Exact dimer ground states of a spin-½ chain with one dimer and a lone spin per cell

Each cell n ∈ ℤ has spins aₙ, bₙ and cₙ of length ½ (ħ = 1), in that order. With Tₙ = aₙ + bₙ,

H = D + λV, D = Σₙ 0.5 Tₙ², V = Σₙ [bₙ·Tₙ₊₁ + cₙ·Tₙ₊₁ − cₙ·Tₙ + aₙ₊₁·Tₙ].

Singlets on these dimers have energy 0. Bracket the range −λ₋ ≤ λ ≤ λ₊ in which no state is lower.

Bounds are rounded outwards (lower ones down, upper ones up), but values after ≈ are rounded to the nearest. Percentages come from the printed bounds.

If C is a spin, or a sum of spins, outside a dimer of total spin T, and has length at most ℓ, then −r T²/2 ≤ C·T ≤ ℓ T²/2, with r = 1 for ℓ = ½ and ℓ + 1 otherwise, the triplet being the worst case. H ≥ 0 as long as each dimer's term in D pays for its terms in λV.

For λ > 0, the terms of V, grouped by dimer, obey (bₙ₋₁ + cₙ₋₁ + aₙ₊₁)·Tₙ − cₙ·Tₙ ≥ −(5/2 + 1/2) Tₙ²/2, so λ₊ ≥ 1/3.

Any state with ⟨λV⟩ < 0 wins once |λ| > ⟨D⟩/|⟨V⟩|. Trial states that gained little or nothing are left out. As a product state that repeats every two cells, couple b₁ + c₁ (spin 1) with a₂ to total spin ½, pointing down, so that, for example, ⟨b₁·a₂⟩ = −1/2, ⟨bᶻ₁⟩ = −1/3 and ⟨aᶻ₂⟩ = 1/6; likewise b₂ + c₂ with a₃, pointing up. Per cell this has ⟨D⟩ = 29/36 and ⟨V⟩ = −37/18, so λ₊ ≤ 29/74 ≈ 0.3919. Matrix-product states of bond dimension χ give λ₊ ≤ 0.9029/2.4942 ≤ 0.362 (χ = 4), 0.8386/2.3619 ≤ 0.3551 (χ = 8) and 0.8313/2.3479 ≤ 0.3541 (χ = 16). Sharing each term among its copies in a cluster, equally or optimally, gives these lower bounds on λ₊:

best cluster tried of each length | equal shares | optimized | short of 0.3541 by | time
a₁…b₂ | 0.296 | 0.308 | 13% | 0.02 s
b₁…a₃ | 0.333 | 0.333 | 6.0% | 0.02 s
a₁…a₃ | 0.268 | 0.338 | 4.5% | 0.04 s
b₁…c₃ | 0.331 | 0.342 | 3.4% | 0.06 s
b₁…a₄ | 0.3465 | 0.3472 | 1.9% | 0.08 s
a₁…a₄ | 0.289 | 0.3482 | 1.7% | 0.2 s
a₁…b₄ | 0.307 | 0.3482 | 1.7% | 1 s
b₁…a₅ | 0.3462 | 0.3487 | 1.5% | 6 s

So 0.3487 ≤ λ₊ ≤ 0.3541. The lower bound comes from the row b₁…a₅, and the upper from the state with χ = 16, by separate certificates that are not printed.

For λ < 0, the terms of −V, grouped by dimer, obey cₙ·Tₙ − (bₙ₋₁ + cₙ₋₁ + aₙ₊₁)·Tₙ ≥ −(1 + 3/2) Tₙ²/2, so λ₋ ≥ 2/5. H is also the sum of the translates of

0.3 T₁² + 0.2 T₂² + λ[b₁·T₂ + c₁·T₂ − c₁·T₁ + a₂·T₁],

which on a₁…b₂ first turns negative at |λ| = 0.4914 for total spin ½, 0.4883 for 3/2 and 1.0000 for 5/2, so λ₋ ≥ 0.488.

As a product state that repeats every cell, couple b₁ + a₂ (spin 1) with c₂ to total spin ½, pointing up, so that, for example, ⟨b₁·c₂⟩ = −1/2, ⟨bᶻ₁⟩ = 1/3 and ⟨cᶻ₂⟩ = −1/6. Per cell this has ⟨D⟩ = 31/36 and ⟨V⟩ = 7/6, so λ₋ ≤ 31/42 ≈ 0.7381. The best state of a finite run, with singlets and unpolarized lone spins elsewhere, gives λ₋ ≤ 0.7072 on c₁…c₂ (total spin 1), 0.6172 on a₁…c₂ (1), 0.5925 on c₁…c₃ (3/2), 0.5706 on a₁…b₃ (1), 0.5536 on a₁…c₃ (½), 0.5429 on c₁…c₄ (1) and 0.5348 on a₁…c₄ (1). Matrix-product states give λ₋ ≤ 0.48636/0.91894 ≤ 0.5293 (χ = 8), 0.43143/0.82603 ≤ 0.5223 (χ = 16) and 0.43920/0.84418 ≤ 0.5203 (χ = 32). The shares printed above for a₁…b₂ are rounded, so its optimized bound below is higher. Clusters give these lower bounds on λ₋:

best cluster tried of each length | equal shares | optimized | short of 0.5203 by | time
a₁…b₂ | 0.421 | 0.489 | 6.0% | 0.02 s
a₁…c₂ | 0.421 | 0.492 | 5.4% | 0.03 s
c₁…c₃ | 0.474 | 0.493 | 5.2% | 0.03 s
a₁…b₃ | 0.380 | 0.501 | 3.7% | 0.05 s
a₁…c₃ | 0.438 | 0.5029 | 3.3% | 0.09 s
c₁…c₄ | 0.468 | 0.503 | 3.3% | 0.3 s
a₁…b₄ | 0.408 | 0.507 | 2.6% | 1 s
a₁…c₄ | 0.451 | 0.508 | 2.4% | 4 s

So 0.508 ≤ λ₋ ≤ 0.5203. The lower bound comes from the row a₁…c₄, and the upper from the state with χ = 32, by separate certificates that are not printed.